A massless particle in a potential that changes its power in one dimension: local-energy bounds for a nonlocal operator

In the continuum in one dimension (ħ = c = 1), H = |p| + V(r), where |p| = √(−∇²), r = |x| and V = 30√(1 + r). Bound the lowest level E for even parity and odd parity. Gaps are relative to the kinetic energy.

Bounds are rounded outwards (lower ones down, upper ones up). Gaps come from the printed numbers.

Dividing out x turns the odd sector into the radial problem in D = 3 dimensions, and the even one has D = 1. The kernel of |p| is negative off the diagonal, so Barta's inequality survives: E ≥ inf L, with L = V + (|p|ψ)/ψ, for any positive ψ. Take ψ = z^h Q(z), with z = a²/(a² + r²), h = (D + 1)/2 and a polynomial Q. Since z^h is the Poisson kernel, |p| acts on it by a derivative in a, and further derivatives give |p|z^(h+j) = z^h Tⱼ(z)/a, with T₀ = 2hz − 1 and Tⱼ₊₁ = Tⱼ + [Tⱼ/2 − (1 − z)(hTⱼ + zTⱼ′)]/(h + j). For each number of terms, a is chosen anew and linear programs choose Q, which is rounded to integers, and interval arithmetic proves each infimum. The tables show L at a few radii, the Ritz upper bound from the same functions, and the gap between the two bounds.

For even parity, D = 1, and the recursion starts with T₀ = −1 + 2z, T₁ = −1/2 − 2z + 4z², T₂ = −3/8 − 3z/4 − 3z² + 6z³ and T₃ = −5/16 − z/2 − z² − 4z³ + 8z⁴.
- a = 0.25 and Q = 1 give L = V + (−4 + 8z) ≥ 33.48, tightest at r ≈ 0.30. This ψ has ⟨|p|⟩ = 2 and ⟨V⟩ ≈ 32.217.
- a = 0.25 and Q = 9 − z give L = V + (−34 + 80z − 16z²)/Q ≥ 33.74, tightest at r ≈ 0 and 0.29.
- a = 0.2 and Q = 15 − 12z + 5z² give L = V + (−435 + 2010z − 2520z² + 1200z³)/(8Q) ≥ 33.95, tightest at r ≈ 0.14.
- a = 0.3 and Q = 5 + 38z − 52z² + 25z³ give L = V + (−985 − 3160z + 22640z² − 32960z³ + 16000z⁴)/(24Q) ≥ 33.99, tightest at r ≈ 0 and 0.16.
- a = 0.25 and Q = 30 + 547z − 1670z² + 2474z³ − 1845z⁴ + 555z⁵ give L ≥ 34.085, tightest at r ≈ 0, 0.094, 0.22 and 0.49.
terms | L(0.025) | L(0.06) | L(0.15) | L(0.3) | L(0.6) | lower | upper | gap | lower bound's time
1 | 34.29 | 34.45 | 34.05 | 33.48 | 35.13 | 33.48 | 34.217 | 36% | 4 ms
2 | 34.06 | 34.28 | 34.13 | 33.75 | 35.40 | 33.74 | 34.216 | 24% | 0.1 s
3 | 34.21 | 34.16 | 33.96 | 33.99 | 35.62 | 33.95 | 34.205 | 13% | 0.1 s
4 | 34.26 | 34.30 | 34.00 | 34.13 | 34.26 | 33.99 | 34.155 | 8.2% | 0.1 s
6 | 34.279 | 34.163 | 34.125 | 34.137 | 34.176 | 34.085 | 34.1531 | 3.4% | 0.2 s
With up to eight terms Ritz reaches 34.1530, which leaves a gap of 3.4% of the kinetic energy, itself about 2.02.

For odd parity, D = 3, and the recursion starts with T₀ = −1 + 4z, T₁ = −1/4 − 2z + 6z², T₂ = −1/8 − z/2 − 3z² + 8z³ and T₃ = −5/64 − z/4 − 3z²/4 − 4z³ + 10z⁴.
- a = 0.4 and Q = 1 give L = V + (−5 + 20z)/2 ≥ 37.5, tightest at r = 0. This ψ has ⟨|p|⟩ = 15/4 and ⟨V⟩ ≈ 34.62601.
- a = 0.4 and Q = 4 + z give L = V + (−85 + 280z + 120z²)/(8Q) ≥ 37.85, tightest at r ≈ 0 and 0.42.
- a = 0.3 and Q = 28 − 34z + 15z² give L = V + (−285 + 2300z − 3320z² + 1600z³)/(4Q) ≥ 38.14, tightest at r ≈ 0.17 and 0.40.
- a = 0.4 and Q = 4 + 53z − 80z² + 39z³ give L = V + (−3295 − 19120z + 169200z² − 254720z³ + 124800z⁴)/(128Q) ≥ 38.2, tightest at r ≈ 0.23 and 0.51.
- a = 0.4 and Q = 1 + 279z − 674z² + 864z³ − 616z⁴ + 195z⁵ give L ≥ 38.231, tightest at r ≈ 0.21 and 0.44.
terms | L(0.06) | L(0.2) | L(0.4) | L(0.8) | L(2) | lower | upper | gap | lower bound's time
1 | 38.17 | 38.36 | 38.00 | 39.75 | 49.85 | 37.5 | 38.377 | 22% | 4 ms
2 | 38.51 | 38.48 | 37.86 | 39.53 | 49.67 | 37.85 | 38.356 | 13% | 90 ms
3 | 38.50 | 38.16 | 38.14 | 39.74 | 49.80 | 38.14 | 38.344 | 5.1% | 0.1 s
4 | 38.672 | 38.219 | 38.243 | 38.789 | 46.956 | 38.2 | 38.2976 | 2.4% | 0.2 s
6 | 38.629 | 38.236 | 38.236 | 38.754 | 43.208 | 38.231 | 38.2969 | 1.7% | 0.3 s
With up to eight terms Ritz reaches 38.2967, which leaves a gap of 1.6% of the kinetic energy, itself about 3.99.

The step from even parity to odd parity is between 4.07 and 4.22.